12 + 4 unequal charges on the sphere S³ with the Yukawa repulsion exp(−2r)/r

16 classical particles lie on the unit sphere in ℝ⁴: 12 of kind A with charge q = 1 and 4 of kind B with charge q = 4. A pair at chord distance r has the energy qq′ times exp(−2r)/r. Enclose the lowest total energy E₀.

Bounds are rounded outwards (lower ones down, upper ones up). Unless stated otherwise, gaps come from the printed bounds, and shares of the gap are rounded so that they add up.

Write exp(−2r)/r as f(t), with t = x·y = 1 − r²/2. The zonal polynomials of S³ are P₁ = t, P₂ = (4t² − 1)/3, P₃ = 2t³ − t, P₄ = (16t⁴ − 12t² + 1)/5, … By the addition theorem, Σ_ij z_i z_j P_k(t_ij) ≥ 0 for any weights z.

First take z = q. Then any h = Σ c_k P_k ≤ f with c₁, c₂, … ≥ 0 gives E₀ ≥ [784c₀ − 76h(1)]/2, as Σq = 28 and Σq² = 76. That is the Delsarte–Yudin problem for M = 196/19 ≈ 10.316 equal particles. If their low multipoles vanished, a particle's partners would have Σ t^j = M⟨t^j⟩ − 1, with the uniform average ⟨t^j⟩, that is −1, 1.5789, −1, 0.2895, … The best h of degree m touches f at the nodes t of their Gauss or Radau rule, with weights w, and proves 38 Σ w f. The table uses the unrounded t and w.
m | t (w) | f(t) | lower bound
1 | −0.107 (9.32) | 0.03426 | 12.12
2 | −1 (1.54), 0.070 (7.77) | 0.009158, 0.04790 | 14.68
3 | −0.716 (2.78), 0.152 (6.53) | 0.01327, 0.05677 | 15.49

A single h touches f at the same t for all pairs, whatever their charges. Instead give pairs of the kinds a and b their own h_ab = c_ab + Σ G_k[a, b] P_k ≤ f. If the matrices G_k are positive semidefinite, each multipole term T_k = ½ Σ_ij q_i q_j G_k[a_i, a_j] P_k(t_ij) is nonnegative, and E is a constant plus Σ_pairs qq′(f − h_ab) + Σ T_k. A certificate of degree 4, checked in interval arithmetic, is
h_AA = 0.08341 + 0.1677 P₁ + 0.1579 P₂ + 0.0997 P₃ + 0.0352 P₄
h_AB = 0.06921 + 0.1195 P₁ + 0.0866 P₂ + 0.0325 P₃ + 0.0009 P₄
h_BB = 0.05735 + 0.0852 P₁ + 0.0475 P₂ + 0.0106 P₃ + 0.0001 P₄
The G_k pass an exact positivity test, with determinants 7.8×10⁻⁶, 6.9×10⁻⁷, 5.7×10⁻⁷, 2.7×10⁻⁶. The constant is qq′c_ab for each pair, less ½q² Σ_k G_k[a, a] for each particle:
E₀ ≥ 66 × 0.08341 + 192 × 0.06921 + 96 × 0.05735 − 6 × 0.4605 − 32 × 0.1434 = 16.94718.

Semidefinite programs give the best certificates. The middle columns are the dual optimum's nearest shell with at least 0.05 partners, as t (partners), and are uncertified.
degree | A around A | A around B | B around B | lower bound | seconds
1 | 0.014 (11) | −0.094 (12) | −0.21 (3) | 12.31 | 0.04
2 | 0.26 (9.57) | 0.088 (9.17) | −0.112 (3) | 15.19 | 0.07
4 | 0.488 (5.39) | 0.21 (7.76) | −0.1 (2.71) | 16.959 | 0.1
5 | 0.483 (5.27) | 0.232 (7.34) | −0.059 (2.47) | 17.057 | 0.1
9 | 0.483 (5.27) | 0.232 (7.34) | −0.059 (2.47) | 17.057 | 0.2
16 | 0.483 (5.27) | 0.232 (7.34) | −0.059 (2.47) | 17.057 | 0.4

The best of 800 numerical descents has its nearest pairs in these ranges (up to four in a row).
pairs | t (partners) | energy of all such pairs
A around A | 0.57 to 0.44 (4.67), 0.38 to 0.34 (0.67), 0.2 (0.5), 0.09 to 0.04 (1) | 5.488
A around B | 0.32 to 0.29 (1.75), 0.23 to 0.2 (3.75), −0.07 (0.75), −0.41 (0.75) | 7.865
B around B | −0.02 to −0.03 (3) | 3.831
So 17.057 ≤ E₀ ≤ 17.184. Relative to the upper bound, the gap is 9.9% with a single h of degree 3, and with matrices 28% at degree 1, 12% at 2, 1.3% at 4, 0.74% at 5, 0.74% at 9 and 0.74% at 16.

From unrounded values, the last gap comes from f − h on AB pairs (36%), f − h on AA pairs (35%), T₅ (22%), T₃ (2%) and other terms, each no larger (5% in all). In the degree-16 certificate, the top eigenvectors of G₁, G₂, …, times the charges, weight a B 2.78, 2.08, 1.16, −0.01, −1.3 times as much as an A, against the charge ratio 4.